Band bottom of a square array of antidots with plane group p4mm

A particle in the infinite continuum has H = −∇²/(4π²) + V. The cell is spanned by perpendicular vectors of length 1. With centres in fractional coordinates, V = 8 in squares of side 0.3 (parallel to the axes) centred at (0, 0.3), (0, 0.7), (0.3, 0) and (0.7, 0); and V = 0 elsewhere. Bound its least energy E₀.

Bounds are rounded outwards (lower ones down, upper ones up), and each term in a sum's upper bound is rounded up. Percentage widths come from the printed numbers.

The squares fill f = 4×0.3² ≈ 0.3600 of the cell. So ⟨V⟩ ≈ 2.880, its variance is σ² ≈ 14.75, and 0 ≤ E₀ ≤ 2.88. Wave vectors are listed in the reciprocal basis, so exp(2πi G·r) is periodic for integers G = (h, j), and |G|² = h² + j². The ground state is periodic, and every wave but the constant has kinetic energy t = |G|² ≥ 1. Temple's bound fails, since 1 doesn't exceed ⟨V⟩. Capping all those t at 1 lowers H to 1 + V minus the projector on the constant. So E is a lower bound if 1 + V − E is positive, with harmonic mean at least 1. At E = 0.33 that mean is 1/(0.36/8.67 + 0.64/0.67) ≈ 1.003.

The Fourier coefficients are V(G) = V f F S, where F is the product of sin x/x at x = π × side × each Cartesian component of G, and S is the mean of exp(−2πi G·r) over the centres. Let w sum |V(G)|² over a set of equivalent G, so that by Parseval the w total σ². Among the first shells, it vanishes for (3, 2). Off the constant, H ≥ t, so by the Schur complement any E below 1 with Σ w/(t − E) ≤ ⟨V⟩ − E is a lower bound. Try E = −0.68, with F and w calculated from unrounded values:

G | count | t | F | S | w | w/(t + 0.68) ≤
(1, 0) | 4 | 1 | 0.858 | 0.345 | 2.918 | 1.737
(1, 1) | 4 | 2 | 0.737 | −0.309 | 1.720 | 0.642
(2, 0) | 4 | 4 | 0.505 | 0.095 | 0.0770 | 0.017
(2, 1) | 8 | 5 | 0.433 | −0.559 | 3.890 | 0.685
(2, 2) | 4 | 8 | 0.255 | −0.809 | 1.407 | 0.163
(3, 0) | 4 | 9 | 0.109 | 0.905 | 0.324 | 0.034
(3, 1) | 8 | 10 | 0.094 | 0.25 | 0.0365 | 0.004

The remaining 4.38, or 30% of σ², has t ≥ 16 and adds at most 0.263. The total, 3.545, is under ⟨V⟩ − E ≥ 3.559, so E₀ ≥ −0.68, which is worse than 0.33, and even than min V.

Now keep all waves below t = Λ, and write [g] for a function's matrix in them. Schur's bound subtracts ([V²] − [V]²)/(Λ − E) from [V]. Capping the kinetic energy at Λ replaces [V] by [1/(Λ + V − E)]⁻¹ − Λ + E, since a positive g is at least [1/g]⁻¹. Either way, E is a lower bound if t plus that matrix has no eigenvalue below E.

waves | Λ | Ritz (upper) | Schur | capped | width/(⟨V⟩ − E₀) | time
1 | 1 | 2.88 | −2.02 | 0.33 | 117% | 5 ms
9 | 4 | 0.74 | 0.16 | 0.61 | 6.0% | 5 ms
21 | 8 | 0.725 | 0.602 | 0.661 | 2.9% | 5 ms
69 | 25 | 0.712 | 0.691 | 0.694 | 0.83% | 12 ms
193 | 64 | 0.7055 | 0.7011 | 0.7014 | 0.19% | 55 ms
593 | 193 | 0.70418 | 0.70338 | 0.70340 | 0.036% | 0.6 s

So 0.70340 ≤ E₀ ≤ 0.70418. From 69 waves on, the width falls about as Λ^−1.5. The Ritz state has kinetic energy 0.58, and 1.6% of its weight in the squares, which fill 36%.

Second-order perturbation theory has Σw/t ≈ 2.918 + 0.860 + 0.019 + 0.778 + 0.176 + 0.036 + 0.004, plus at most 0.274. Its energy, in [−2.19, −1.91], is provably too low.

At other strengths:

V scaled by | ⟨V⟩ | capped, one wave | E₀ from 193 waves
−1 | −2.88 | −7.39 | [−5.545, −5.516]
0.25 | 0.72 | 0.26 | [0.446, 0.448]
1 | 2.88 | 0.33 | [0.7014, 0.7055]
4 | 11.52 | 0.35 | [0.826, 0.842]